Weighted cluster bounds for the Hubbard model on a chain with triangles and six sites per cell at n = 1

Spin-½ electrons move on an infinite one-dimensional lattice with sites A, B, C, D, E and F in each cell. Each cell's bonds, with the far end's cell offset in brackets, are of four types:
  α: A–D, C–D, D–E, D–F
  β: A–F, C–E
  γ: B–D
  δ: B–B(1)
Coordination numbers are 2 for A, C, E and F, 3 for B, and 5 for D.

  H = −Σ_bonds t T_ij + Σ_sites U d_i,

with T_ij = Σ_σ (c†_iσ c_jσ + h.c.), n_i = n_i↑ + n_i↓ and d_i = n_i↑ n_i↓. Here t = 1 and U = 5. There is n = 1 electron per site, and e is the ground-state energy per site. How well do clusters of 2 to 8 sites, and stars, bound e from below?

Bounds are rounded outwards (lower ones down, upper ones up), and levels are rounded down unless marked “about”. Unless stated otherwise, gaps and percentages come from the printed numbers.

Single bonds. Sharing each site's terms equally among its bonds writes H − μ Σ n_i, with μ = 2.5, as a sum of two-site operators h.
  α, 4 per cell (1 = A, 2 = D): h = −T_12 + 2.5 d_1 + d_2 − 1.25 n_1 − 0.5 n_2. With N = 0 to 4 electrons the lowest levels are 0, −0.875 − 0.125√73 ≥ −1.9431, −0.875 − 0.125√305 ≥ −3.0581, −0.875 − 0.125√73 ≥ −1.9431 and 0.
  β, 2 per cell (1 = A, 2 = F): h = −T_12 + 2.5(d_1 + d_2) − 1.25(n_1 + n_2). The levels are 0, −2.25, −1.25 − 0.25√89 ≥ −3.6085, −2.25 and 0.
  γ, 1 per cell (1 = B, 2 = D): h = −T_12 + (5/3) d_1 + d_2 − (5/6) n_1 − 0.5 n_2. The levels are 0, −2/3 − (1/6)√37 ≥ −1.6805, −2/3 − (2/3)√10 ≥ −2.7749, −2/3 − (1/6)√37 ≥ −1.6805 and 0.
  δ, 1 per cell (1 = B, 2 = B): h = −T_12 + (5/3)(d_1 + d_2) − (5/6)(n_1 + n_2). The levels are 0, −11/6, −3, −11/6 and 0.
A cell has ⟨Σ n_i⟩ = 6, so e ≥ [4 × (−3.0581) + 2 × (−3.6085) − 2.7749 − 3 + 2.5 × 6]/6 ≥ −1.7041.

Stars. Give each site its own terms, with μ = 2.5, and half of each of its bonds. Its neighbours then enter through a single orbital 2, with hopping ½√(Σt²).
  A, C, E and F: Σt² = 2 × 1², so h = −√0.5 T_12 + 5 d_1 − 2.5 n_1, with lowest levels 0, −1.25 − 0.25√33 ≥ −2.6862, −1.25 − 0.25√57 ≥ −3.1375, −1.25 − 0.25√33 ≥ −2.6862 and 0 for N = 0 to 4.
  B: Σt² = 3 × 1², so h = −√0.75 T_12 + 5 d_1 − 2.5 n_1, with lowest levels 0, −1.25 − 0.25√37 ≥ −2.7707, −1.25 − 0.25√73 ≥ −3.3861, −1.25 − 0.25√37 ≥ −2.7707 and 0 for N = 0 to 4.
  D: Σt² = 5 × 1², so h = −√1.25 T_12 + 5 d_1 − 2.5 n_1, with lowest levels 0, −1.25 − 0.75√5 ≥ −2.9271, −1.25 − 0.25√105 ≥ −3.8118, −1.25 − 0.75√5 ≥ −2.9271 and 0 for N = 0 to 4.
So e ≥ [4 × (−3.1375) − 3.3861 − 3.8118 + 2.5 × 6]/6 ≥ −0.7914.

Upper bounds come from trial states. Uncorrelated sites, filled at random so as to minimize just the on-site terms, have energy 0. A Hartree–Fock state in a doubled cell (local spins up to 0.44, hardly any net spin) gives e ≤ −0.4112. Matrix-product states of bond dimension 16, 40 and 100 give e ≤ −0.5078, −0.5216 and −0.5225. A gap is the distance from a lower bound to −0.5225, relative to the energy 0.5225 gained over the uncorrelated sites.

Anderson's clusters. Averaging a ground state over the lattice's symmetries keeps its energy and gives equivalent terms equal means. The equivalent sites are A ~ C ~ E ~ F. So if a cluster operator h has the same total coefficient, for each type of term, as one cell of H − μ Σ n_i, then 6e − 6μ = ⟨h⟩, which is at least the lowest level λ of h over all sectors of particle number and Sᶻ. Each bound has its own best μ, and a cluster's means refer to a mixture of the lowest states of h with the right density. Several clusters (I, II, …) may share h, and then their λ add. In equal sharing, each of them counts once for every symmetric copy that it has per cell. The table gives the lower bound on e when each total is shared equally, and when the shares are optimized. Sites are named by position, so B1 is site B of cell 1.
row | sites | shape | bonds | largest sector | equal weights | optimized | gap | seconds
(a) | A0 D0 F0; B0 D0 B1 | triangle; path | 2α 1β; 1γ 1δ | 9 | −0.7648 | −0.7362 | 41% | <0.1
(b) | A0 B0 D0 F0; A0 B0 D0 B1 | triangle, one dangling site; path | 2α 1β 1γ; 1α 1γ 1δ | 36 | −1.1642 | −0.6797 | 30% | 0.2
(c) | A0 B0 D0 F0; B0 B1 D1 B2 | triangle, one dangling site; star | 2α 1β 1γ; 1γ 2δ | 36 | −0.6744 | −0.6124 | 17% | 0.2
(d) | A0 B0 D0 F0 B1 | triangle, two dangling sites | 2α 1β 1γ 1δ | 100 | −0.6595 | −0.6577 | 26% | 0.1
(e) | A0 B0 C0 D0 E0 B1 | triangle, three dangling sites | 3α 1β 1γ 1δ | 400 | −0.8049 | −0.6351 | 22% | 0.3
(f) | B0 A1 B1 D1 F1 B2 | triangle, three dangling sites | 2α 1β 1γ 2δ | 400 | −0.6123 | −0.5820 | 11% | 0.3
(g) | A0 B0 C0 D0 E0 F0 B1 | two triangles, two dangling sites | 4α 2β 1γ 1δ | 1225 | −0.6073 | −0.6001 | 15% | 0.7
(h) | A0 B0 C0 D0 E0 F0 B1 D1 | two triangles, three dangling sites | 4α 2β 2γ 1δ | 4900 | −0.6394 | −0.5937 | 14% | 3
(i) | B0 A1 B1 C1 D1 E1 F1 B2 | two triangles, three dangling sites | 4α 2β 1γ 2δ | 4900 | −0.5726 | −0.5374 | 2.9% | 3
With equal weights (b), (e) and (h) each lose to some smaller cluster.

Number the sites as listed, from 1. Row (a) has bonds α 12 23, β 13 in I and γ 12, δ 13 in II. Its optimized weights, at μ = 2.26, round to
  h on I = −4(T_12 + T_23)/2 − 2 T_13 + 20(d_1 + d_3)/2 + 3.8 d_2 − 9.04(n_1 + n_3)/2 − 2.02 n_2.
  h on II = −T_12 − T_13 + 4.67 d_1 + 0.33 d_3 + 1.2 d_2 − 2.19 n_1 − 0.07 n_3 − 0.24 n_2.
With 0, 1, 2, … electrons the lowest levels are about 0.00, −7.88, −13.790, −13.788, −11.38, −5.80, 1.68 on I; 0.00, −2.92, −4.189, −4.189, −3.80, −2.05, 1.20 on II. The proved minima give e ≥ [−13.7901 − 4.1888 + 2.26 × 6]/6 ≥ −0.7365. A separate certificate, not shown, has less rounded coefficients, and its own minima over all particle numbers give −0.7362.

Row (c) has bonds α 13 34, β 14, γ 23 in I and γ 23, δ 12 24 in II. Its optimized weights, at μ = 2.97, round to
  h on I = −4(T_13 + T_34)/2 − 2 T_14 − 0.53 T_23 + 20(d_1 + d_4)/2 − 0.08 d_2 + 4.99 d_3 − 11.88(n_1 + n_4)/2 + 0.08 n_2 − 2.97 n_3.
  h on II = −0.47 T_23 − (T_12 + T_24)/2 + 0.53(d_1 + d_4)/2 + 4.55 d_2 + 0.01 d_3 − 0.44(n_1 + n_4)/2 − 2.61 n_2.
The levels are about 0.00, −9.23, −16.38, −17.586, −17.593, −17.595, −15.59, −10.69, −4.63 on I; 0.00, −2.88, −3.68, −3.856, −3.904, −3.900, −3.892, −3.27, −1.01 on II. The proved minima give e ≥ [−17.5947 − 3.9037 + 2.97 × 6]/6 ≥ −0.6131. A separate certificate with less rounded coefficients gives −0.6124.

Row (f) has bonds α 24 45, β 25, γ 34, δ 13 36. Its optimized weights, at μ = 2.54, round to
  h = −4(T_24 + T_45)/2 − 2 T_25 − T_34 − (T_13 + T_36)/2 + 20(d_2 + d_5)/2 + 0.31(d_1 + d_6)/2 + 4.69 d_3 + 5 d_4 − 10.16(n_2 + n_5)/2 − 0.16(n_1 + n_6)/2 − 2.38 n_3 − 2.54 n_4.
The levels are about 0.00, −8.47, −14.97, −17.72, −18.67, −18.732, −18.732, −18.68, −18.39, −16.45, −13.07, −7.40, −0.48. The proved minimum gives e ≥ [−18.7325 + 2.54 × 6]/6 ≥ −0.5821. A separate certificate with less rounded coefficients gives −0.5820.

Row (i) has bonds α 25 45 56 57, β 27 46, γ 35, δ 13 38. In its certificate, at μ = 3.1, h is the sum over rows of the coefficient times the average of the operators.
operators | equal share | mean at equal shares (uncertified) | optimized coefficient, rounded
d_i on B, total 5:
  d_1, d_8 | 2/3 | 0.05 | 0
  d_3 | 1/3 | 0.16 | 5
n_i on B, total −3.1:
  n_1, n_8 | 2/3 | 1.01 | 0
  n_3 | 1/3 | 1.01 | −3.1
The terms that leave no choice add −4(T_25 + T_45 + T_56 + T_57)/4 − 2(T_27 + T_46)/2 − T_35 − (T_13 + T_38)/2 + 20(d_2 + d_4 + d_6 + d_7)/4 + 5 d_5 − 12.4(n_2 + n_4 + n_6 + n_7)/4 − 3.1 n_5.
The levels are about 0.00, −5.81, −10.93, −14.59, −17.72, −20.60, −21.75, −21.824, −21.824, −21.824, −21.69, −20.71, −19.37, −16.82, −13.92, −11.02, −7.20. The proved minimum gives e ≥ [−21.8240 + 3.1 × 6]/6 ≥ −0.5374. Equal weights let ⟨d_3⟩ exceed ⟨d_1⟩ by 0.11, and the optimum brings both to about 0.15.

Reweighting (i) gains 0.0352, or 70% of its gap at equal weights. By the unrounded bounds of separate runs, reweighting only d_i gives 26% of that gain and only n_i gives under 1%.

The gap 0.0149 of (i) splits among the terms of H by the difference of their uncertified means:
term | coefficient per site | mean in the bound | in the best trial state | part of the gap
T_ij on α bonds | −2/3 | 0.3785 | 0.3708 | 0.0051
T_ij on β bonds | −1/3 | 1.2225 | 1.2248 | −0.0008
T_ij on γ bonds | −1/6 | 0.9903 | 1.1231 | −0.0221
T_ij on δ bonds | −1/6 | 0.8213 | 0.6029 | 0.0364
d_i on A, C, E and F | 10/3 | 0.05688 | 0.05685 | −0.0001
d_i on B | 5/6 | 0.1519 | 0.1466 | −0.0044
d_i on D | 5/6 | 0.1299 | 0.1308 | 0.0008

Result: −0.5374 ≤ e ≤ −0.5225, a gap of 2.9%. The lower bound comes from row (i), as worked above. The best mean-field energy found, −0.4112, is too high by 0.1113 to 0.1262.